A screened interlayer exciton

For layers 0.5 apart with screening length r₀ = 3, the attraction is modelled as v = ∫₀^∞ e^(−t) dt/√(r² + 0.25 + 9t²). In excitonic units the relative motion in the continuum plane has H = −½∇² + V, with V = −v. Enclose E, the lowest level with angular momentum m = 0.

Bounds are rounded outwards (lower ones down, upper ones up), and coefficients so as to lower each tangent and raise the parabola. Gaps and percentages come from the printed numbers.

Near 0, v ≈ 0.6846, and far out v ≈ 1/r − 9.125/r³. Since V ≥ −1/r, the Coulomb level with no nodes, n = 1/2, gives E ≥ −1²/(2·0.5²) = −2. V is convex in 1/r, so it lies above its tangent at r = 1.1, −0.2425 − 0.2246/r. Hence E ≥ −0.2425 − 0.2246²/(2·0.5²) ≥ −0.3434. V is concave in r², so it lies below the parabola −0.3925 + 0.01797r² that touches at r = 2.3. Its frequency is ω = √0.03594, so E ≤ −0.3925 + ω ≤ −0.2029.

The positive function ψ = (r + 1.3)^(0.949) exp(−0.73r) has
  Hψ/ψ = V − 0.26645 + 1.05777/(r + 1.3) + 0.0241995/(r + 1.3)².
Interval arithmetic shows that this exceeds −0.27 everywhere, so by Barta's theorem E does too.
Some values, each from the unrounded v:
r | r·v | V | tangent | parabola | Hψ/ψ
0.06 | 0.0409 | −0.682 | −3.99 | −0.392 | −0.158
0.2 | 0.133 | −0.663 | −1.37 | −0.392 | −0.214
0.5 | 0.293 | −0.587 | −0.692 | −0.388 | −0.258
1 | 0.466 | −0.466 | −0.467 | −0.375 | −0.268
2 | 0.649 | −0.325 | −0.355 | −0.321 | −0.268
3 | 0.747 | −0.249 | −0.317 | −0.231 | −0.268
5 | 0.849 | −0.170 | −0.287 | 0.0568 | −0.268
10 | 0.939 | −0.0939 | −0.265 | 1.40 | −0.267

Temple's E ≥ ⟨H⟩ − variance/(ρ − ⟨H⟩) needs a floor ρ under all but one level of m = 0. The tangent at r = 3.9, with n = 3/2, gives −0.0513 − 0.6034²/(2·1.5²) ≥ −0.1323. That is used as ρ. The trial φ = (1 + 0.73r)exp(−0.73r) has Hφ = (0.5329 − 0.1945085r)exp(−0.73r) + Vφ, so ⟨H⟩ ≈ 0.0888 − 0.3547 = −0.2659, the first term being kinetic, with variance 4.43e-5. Subtracting 4.43e-5/0.134 gives E ≥ −0.2663.

Lehmann's and Ritz's bounds from (1 + αr)exp(−αr), with a geometric sequence of α chosen afresh in each row. The moments (uncertified) are Ritz's, and the variance is that of the mixture with the highest Temple bound. Gaps are relative to the binding at the best upper bound.
functions | first α | ratio | ⟨r⟩ | ⟨v⟩ | variance | lower | upper | gap/binding | seconds, given the α
1 | 0.73 | – | 2.13 | 0.355 | 4.4e-5 | −0.26622 | −0.26588 | 0.0013 | 0.1
2 | 0.75 | 3 | 2.09 | 0.358 | 1.7e-5 | −0.26597 | −0.26584 | 4.9e-4 | 0.03
3 | 0.75 | 2 | 2.11 | 0.356 | 1.1e-5 | −0.265941 | −0.265874 | 2.5e-4 | 0.04
5 | 0.5 | 1.5 | 2.12 | 0.355 | 4.5e-7 | −0.2658983 | −0.2658950 | 1.2e-5 | 0.05
8 | 0.5 | 1.3 | 2.12 | 0.355 | 8.6e-9 | −0.265895174 | −0.265895111 | 2.4e-7 | 0.07

So −0.265895174 ≤ E ≤ −0.265895111. Half of the variance comes from r < 0.14 with one function, and from r < 0.17 with 8. Relative to the binding energy, the earlier lower bounds fall short of the best upper one by 652% (Coulomb), 29% (tangent) and 1.5% (Barta).

Some low levels:
m, level | tangent | parabola | lower | upper
0, 1 | −0.3434 | −0.2029 | −0.26590 | −0.26589
1, 1 | −0.1323 | −0.091 | −0.11988 | −0.11987
0, 2 | −0.1323 | −0.0488 | −0.08993 | −0.08991
2, 1 | −0.0659 | −0.0488 | −0.06284 | −0.06283
1, 2 | −0.0659 | −0.0295 | −0.05525 | −0.05524
0, 3 | −0.0659 | −0.01948 | −0.04497 | −0.04496
So 2p lies at least 0.0299 below 2s, with which 1/r makes it degenerate. The first two s levels' upper bounds give binding energies in the ratio 3.0, against 9 for 1/r.